Onsager's bound for 27 line charges in an anisotropic harmonic trap

27 classical line charges (or point vortices) move in a plane: 12 of kind A (charge q = 1), 12 of kind B (charge q = 6) and 3 of kind C (charge q = 8). A pair at distance r has the energy −qq′ ln r, and the trap gives each particle q(x² + 2y²)/2. Enclose the lowest energy E₀.

Bounds are rounded outwards (lower ones down, upper ones up). Gaps come from the printed bounds.

Onsager's idea is to smear each charge over a disc of radius a. By Newton's theorem that can only lower the repulsions, and it adds the self-energy q²(1/8 − ½ ln a). The result is a charged fluid, whose energy is convex in its density, so it can't lie below the fluid's equilibrium.

The fluid. A uniform ellipse with charge Q = 108 and semi-axes X, Y has the inner field 2Q(x/X, y/Y)/(X + Y). To cancel the trap it needs X(X + Y) = 216 and Y(X + Y) = 108. So (X + Y)² = 324, X = 12 and Y = 6. Its energy is Q²[3/8 − ½ ln((X + Y)/2)] = 11664[3/8 − ¼ ln(81)] = −8440.21.

Smearing also raises a particle's trap energy by (3/8)qa². The two costs are least at a² = (2/3)q, when the disc has the fluid's density, and then total q²(3/8 − ½ ln a). The table uses the unrounded a.
kind | a | cost each | cost in all
A | 0.8165 | 0.47637 | 5.72
B | 2 | 1.02335 | 12.28
C | 2.3094 | −2.78362 | −8.35
Subtracting 9.65 gives E₀ ≥ −8449.86.

The best of 300 numerical descents gives −8449.86 ≤ E₀ ≤ −8448.22. Smearing adds 106.0 to each of its second moments Σqx², which the table compares with the fluid's.
axis | fluid's edge | farthest particle | fluid's moment | crystal's | smeared crystal's
x | 12.00 | 10.44 | 3888 | 3784 | 3890
y | 6.00 | 5.47 | 972.0 | 865.1 | 971.1

Overlapping discs account for 12.5% of the gap (uncertified, from unrounded values): 2 AA pairs within 1.63, the closest at 1.39 (0.1%); 17 AB pairs within 2.82, the closest at 2.48 (1.3%); 4 AC pairs within 3.13, the closest at 2.82 (0.4%); 14 BB pairs within 4.00, the closest at 3.40 (7.8%); 11 BC pairs within 4.31, the closest at 3.87 (2.9%) and 1 CC pair within 4.62, the closest at 4.44 (under 0.1%). The rest is the smeared crystal's energy above the fluid's. Relative to Σq² = 636, the gap is 0.26%. Other shapes, each at its best size, do no better:
smearing | lower bound | gap
hollow rings | −8480.6 | 5.1%
Gaussian clouds | −8462.2 | 2.2%
discs of one radius, 1.981 | −8461.3 | 2.1%